Matching powers in a factorization for a linear rotor in an axial field

(a) A linear rotor has H = L² + V with V = (5/4) cos θ − (17/4) cos²θ + cos³θ − cos⁴θ, in units of its rotational constant. E₀ is its lowest energy with L_z = 1. Choose the factorization so as to cancel as much of V as possible. Does it give E₀ exactly?
(b) As in (a), with V = (25/4) cos θ − 13 cos²θ + 6 cos³θ − cos⁴θ.

Bounds are rounded outwards (lower ones down, upper ones up). Gaps and percentages come from the rounded numbers as printed.

(a) Writing ψ = f(θ) sin θ e^(iϕ) turns H into −∇² + V on f, where ∇²f = f″ + 3f′ cot θ, with weight sin³θ, and V gains the constant 2. With c = cos θ ∈ [−1, 1] and the constant 2 included, V = −c⁴ + c³ − 17c²/4 + 5c/4 + 2.

For real W(θ), integrating ‖f′ + Wf‖² by parts gives H = A†A + U, with A = d/dθ + W and U = V + div W − W², where div W = W′ + 3W cot θ. As A†A ≥ 0, E₀ ≥ inf U, and a number lies under U if the difference can be written with no negative term. Take W = (ac + b) sin θ, and cancel the coefficients in U of
  c⁴: a² − 1 = 0, take a = 1
  c³: 2ab + 1 = 2b + 1 = 0, so b = −1/2

With W = (c − 1/2) sin θ,
  div W = 5c² − 2c − 1 and W² = −c⁴ + c³ + 3c²/4 − c + 1/4
  U = c/4 + 3/4
  U − 1/2 = c/4 + 1/4 = (1/4)(c + 1) ≥ 0
so E₀ ≥ 1/2 = 0.5, though not with equality, as U isn't constant.

It pays to cancel less. For W = (c − 7/12) sin θ,
  div W = 5c² − 7c/3 − 1 and W² = −c⁴ + 7c³/6 + 95c²/144 − 7c/6 + 49/144
  U = −c³/6 + 13c²/144 + c/12 + 95/144
  U − 493/768 = −c³/6 + 13c²/144 + c/12 + 41/2304 = (c + 1/4)²(25/144 − c/6) + (1/144)(c + 1) ≥ 0
so E₀ ≥ 493/768 > 0.641.

Upper bound. The mean energy of any trial state is at least E₀. Take f = 1 − c/2, so that f′ = (1/2) sin θ. Averaging over the normalized measure, ⟨cⁿ⁺²⟩/⟨cⁿ⟩ = (n + 1)/(n + 5) and odd moments vanish, so ⟨c²⟩ = 1/5, ⟨c⁴⟩ = 3/35 and ⟨c⁶⟩ = 1/21. Then
  norm = ⟨c²/4 − c + 1⟩ = 1/20 + 1 = 21/20
  kinetic = ⟨−c²/4 + 1/4⟩ = −1/20 + 1/4 = 1/5
  potential = ⟨−c⁶/4 + 5c⁵/4 − 49c⁴/16 + 89c³/16 − 5c² − 3c/4 + 2⟩ = −1/84 − 21/80 − 1 + 2 = 1219/1680
and E₀ ≤ (1/5 + 1219/1680)/(21/20) = 1555/1764 < 0.882.

A more flexible state does better. Take f = 1 − 3c/4 + 3c²/4, so that f′ = (3/4 − 3c/2) sin θ. With ⟨c⁸⟩ = 1/33 as well,
  norm = ⟨9c⁴/16 − 9c³/8 + 33c²/16 − 3c/2 + 1⟩ = 27/560 + 33/80 + 1 = 409/280
  kinetic = ⟨−9c⁴/4 + 9c³/4 + 27c²/16 − 9c/4 + 9/16⟩ = −27/140 + 27/80 + 9/16 = 99/140
  potential = ⟨−9c⁸/16 + 27c⁷/16 − 357c⁶/64 + 579c⁵/64 − 739c⁴/64 + 493c³/64 − 2c² − 7c/4 + 2⟩ = −3/176 − 17/64 − 2217/2240 − 2/5 + 2 = 1009/3080
and E₀ ≤ (99/140 + 1009/3080)/(409/280) = 3187/4499 < 0.709.

So 0.641 ≤ E₀ ≤ 0.709, a gap of 0.83% of the height above the bottom of the well (8.19). Numerically (uncertified) E₀ ≈ 0.6855. On the same scale the lower bounds 0.500 and 0.641 miss it by 2.3% and 0.54%, and the upper bounds 0.882 and 0.709 by 2.4% and 0.29%.

(b) With c = cos θ ∈ [−1, 1] and the constant 2 included, V = −c⁴ + 6c³ − 13c² + 25c/4 + 2.

Take W = (ac + b) sin θ, and cancel the coefficients in U of
  c⁴: a² − 1 = 0, take a = 1
  c³: 2ab + 6 = 2b + 6 = 0, so b = −3

With W = (c − 3) sin θ,
  div W = 5c² − 12c − 1 and W² = −c⁴ + 6c³ − 8c² − 6c + 9
  U = c/4 − 8
  U + 33/4 = c/4 + 1/4 = (1/4)(c + 1) ≥ 0
so E₀ ≥ −33/4 = −8.25, though not with equality, as U isn't constant.

It pays to cancel less. For W = (c − 151/50) sin θ,
  div W = 5c² − 302c/25 − 1 and W² = −c⁴ + 151c³/25 − 20301c²/2500 − 151c/25 + 22801/2500
  U = −c³/25 + 301c²/2500 + 21c/100 − 20301/2500
  U + 41/5 = −c³/25 + 301c²/2500 + 21c/100 + 199/2500 = (c + 5/8)²(213/1250 − c/25) + (101c/8000 + 1043/80000) ≥ 0
so E₀ ≥ −41/5 = −8.2.

Upper bound. Take f = 1 − 2c, so that f′ = 2 sin θ. Averaging over the normalized measure, ⟨cⁿ⁺²⟩/⟨cⁿ⟩ = (n + 1)/(n + 5) and odd moments vanish, so ⟨c²⟩ = 1/5, ⟨c⁴⟩ = 3/35 and ⟨c⁶⟩ = 1/21. Then
  norm = ⟨4c² − 4c + 1⟩ = 4/5 + 1 = 9/5
  kinetic = ⟨−4c² + 4⟩ = −4/5 + 4 = 16/5
  potential = ⟨−4c⁶ + 28c⁵ − 77c⁴ + 83c³ − 30c² − 7c/4 + 2⟩ = −4/21 − 33/5 − 6 + 2 = −1133/105
and E₀ ≤ (16/5 − 1133/105)/(9/5) = −797/189 < −4.21.

A more flexible state does better. Take f = 1 − 5c + 7c², so that f′ = (5 − 14c) sin θ. With ⟨c⁸⟩ = 1/33 as well,
  norm = ⟨49c⁴ − 70c³ + 39c² − 10c + 1⟩ = 21/5 + 39/5 + 1 = 13
  kinetic = ⟨−196c⁴ + 140c³ + 171c² − 140c + 25⟩ = −84/5 + 171/5 + 25 = 212/5
  potential = ⟨−49c⁸ + 364c⁷ − 1096c⁶ + 5841c⁵/4 − 1815c⁴/2 + 959c³/4 + 5c²/2 − 55c/4 + 2⟩ = −49/33 − 1096/21 − 1089/14 + 1/2 + 2 = −9930/77
and E₀ ≤ (212/5 − 9930/77)/13 = −33326/5005 < −6.65.

So −8.20 ≤ E₀ ≤ −6.65, a gap of 8.6% of the height above the bottom of the well (18.1). Numerically (uncertified) E₀ ≈ −8.187. On the same scale the lower bounds −8.25 and −8.20 miss it by 0.35% and 0.072%, and the upper bounds −4.21 and −6.65 by 22% and 8.5%.